A one-dimensional cluster A₂BC with contact forces

The real line holds two bosons A of mass 5, one particle B of mass 5 and one particle C of mass 1. H = Σpᵢ²/2mᵢ + Σgᵢⱼδ(xᵢ − xⱼ) over six pairs (ħ = 1), where g(AA) = −4, g(AB) = −1, g(AC) = −1 and g(BC) = −2. Is A₂BC stable, and where is the bottom E of its spectrum?

Decimal bounds, including those on the margin of stability, are rounded outwards (lower ones down, upper ones up). Percentages come from the printed bounds.

A pair of reduced mass μ has the cusp exp(−κ|x|), with κ = −μg: κ(AA) = 4 × 5/2 = 10, κ(AB) = 1 × 5/2 = 5/2, κ(AC) = 1 × 5/6 = 5/6 and κ(BC) = 2 × 5/6 = 5/3. So A₂ is bound at −½ × 10 × 4 = −20, AB is bound at −½ × 5/2 × 1 = −5/4, AC is bound at −½ × 5/6 × 1 = −5/12 and BC is bound at −½ × 5/3 × 2 = −5/3.

Hall–Post: the internal kinetic energy is the sum of the pairs' relative ones with weights (mᵢ + mⱼ)/16, and each weight divides that pair's energy. That gives E ≥ −20/(5/8) − 2 × (5/4)/(5/8) − 2 × (5/12)/(3/8) − (5/3)/(3/8) = −128/3 ≥ −42.6667.

Barta: E is at least the least Hψ/ψ of any positive ψ. The product ψ of the six cusps cancels every δ, and decays in each gap at the rate a = Σκ of the pairs spanning it. With vᵢ = −∂ᵢ ln ψ/mᵢ, the six orderings up to reflection have
ordering | a | v | Hψ/ψ = −Σ½mv² | probability
AABC | 40/3, 20/3, 10/3 | −8/3, 4/3, 2/3, 10/3 | −160/9 − 40/9 − 10/9 − 50/9 = −260/9 | 6/19
AACB | 40/3, 20/3, 20/3 | −8/3, 4/3, 0, 4/3 | −160/9 − 40/9 − 40/9 = −80/3 | 3/19
ABAC | 40/3, 15, 10/3 | −8/3, −1/3, 7/3, 10/3 | −160/9 − 5/18 − 245/18 − 50/9 = −335/9 | 8/57
ABCA | 40/3, 15, 40/3 | −8/3, −1/3, 5/3, 8/3 | −160/9 − 5/18 − 25/18 − 160/9 = −335/9 | 2/57
ACAB | 40/3, 15, 20/3 | −8/3, −5/3, 5/3, 4/3 | −160/9 − 25/18 − 125/18 − 40/9 = −275/9 | 4/57
BAAC | 20/3, 15, 10/3 | −4/3, −5/3, 7/3, 10/3 | −40/9 − 125/18 − 245/18 − 50/9 = −275/9 | 16/57
The least value, in ABAC and ABCA, proves E ≥ −335/9 ≥ −37.2223. The probabilities go as 1/Πa, and averaging gives E ≤ −5230/171 ≤ −30.5847.

The v need not be a gradient. Squaring ∂ᵢ + mᵢvᵢ proves E ≥ −max Σ½mv² whenever the separation speeds of two neighbours, before and after their exchange, add up to at least −2g: 8 for AA, 2 for AB, 2 for AC and 4 for BC. The optimum rounds to this, with v reversed and negated in mirror images.
ordering | v | Σ½mv²
AABC | −2.78, 1.22, 0.89, 3.4 | 30.80225
AACB | −2.86, 1.14, 0.19, 1.68 | 30.77205
ABAC | −2.44, −0.26, 2.07, 3.19 | 30.8533
ABCA | −2.36, −0.42, 1.58, 2.46 | 30.7422
ACAB | −2.72, −1.47, 1.48, 1.54 | 30.98145
BAAC | −1.42, −1.6, 2.4, 3.15 | 30.80225
In AABC, for instance, AA has 2 × 4 = 8, AB has −0.33 + 2.33 = 2 with ABAC and BC has 2.51 + 1.49 = 4 with AACB. Hence E ≥ −30.98145.

For an upper bound, let the rate in a gap depend freely on the two groups that it separates: a = 13.5 for A–ABC, 7.3 for B–A₂C, 3.3 for C–A₂B, 7.6 for A₂–BC and 14.9 for AB–AC.
ordering | probability, rounded to sum to 1 | v | Σ½mv² | contacts Σga
AABC | 0.3067 | −2.7, 1.18, 0.86, 3.3 | 29.00 | −54 − 7.6 − 6.6 = −68.2
AACB | 0.1387 | −2.7, 1.18, 0.3, 1.46 | 27.08 | −54 − 7.6 − 14.6 = −76.2
ABAC | 0.1564 | −2.7, −0.28, 2.32, 3.3 | 37.32 | −13.5 − 14.9 − 3.3 = −31.7
ABCA | 0.0382 | −2.7, −0.28, 1.4, 2.7 | 37.63 | −13.5 − 29.8 − 13.5 = −56.8
ACAB | 0.0707 | −2.7, −1.4, 1.52, 1.46 | 30.31 | −13.5 − 14.9 − 7.3 = −35.7
BAAC | 0.2893 | −1.46, −1.52, 2.32, 3.3 | 30.01 | −7.3 − 59.6 − 3.3 = −70.2
The unrounded entries give E ≤ −30.6946, and sums of 3, 8 and 24 such functions, with identical particles told apart and then symmetrized, give −30.7125, −30.7407 and −30.7497 (1.3 s).

Against E ≤ −30.7497, relative gaps are 39% for Hall–Post, 21% for Barta and 0.22% for the unrounded v, whose bound is −30.8170 (20 ms). Uncertified, the optimum's multipliers (and the trial state) give probability 0.298 (0.303) to AABC, 0.296 (0.292) to BAAC and 0.173 (0.163) to ABAC, the trial state's three likeliest orderings, while ⟨δ⟩ is 10.34 (10.34) for AA, 4.97 (4.96) for AB, 2.52 (2.51) for AC and 2.64 (2.62) for BC.

The same bound on the fragments gives thresholds of at least −25.1472 for C + A₂B, at least −21.6723 for B + A₂C, −65/3 for A₂ + BC, at least −4.3473 for A + ABC and −5/3 for AB + AC. So A₂BC is stable, by at least 5.6025, or about 18% of |E|.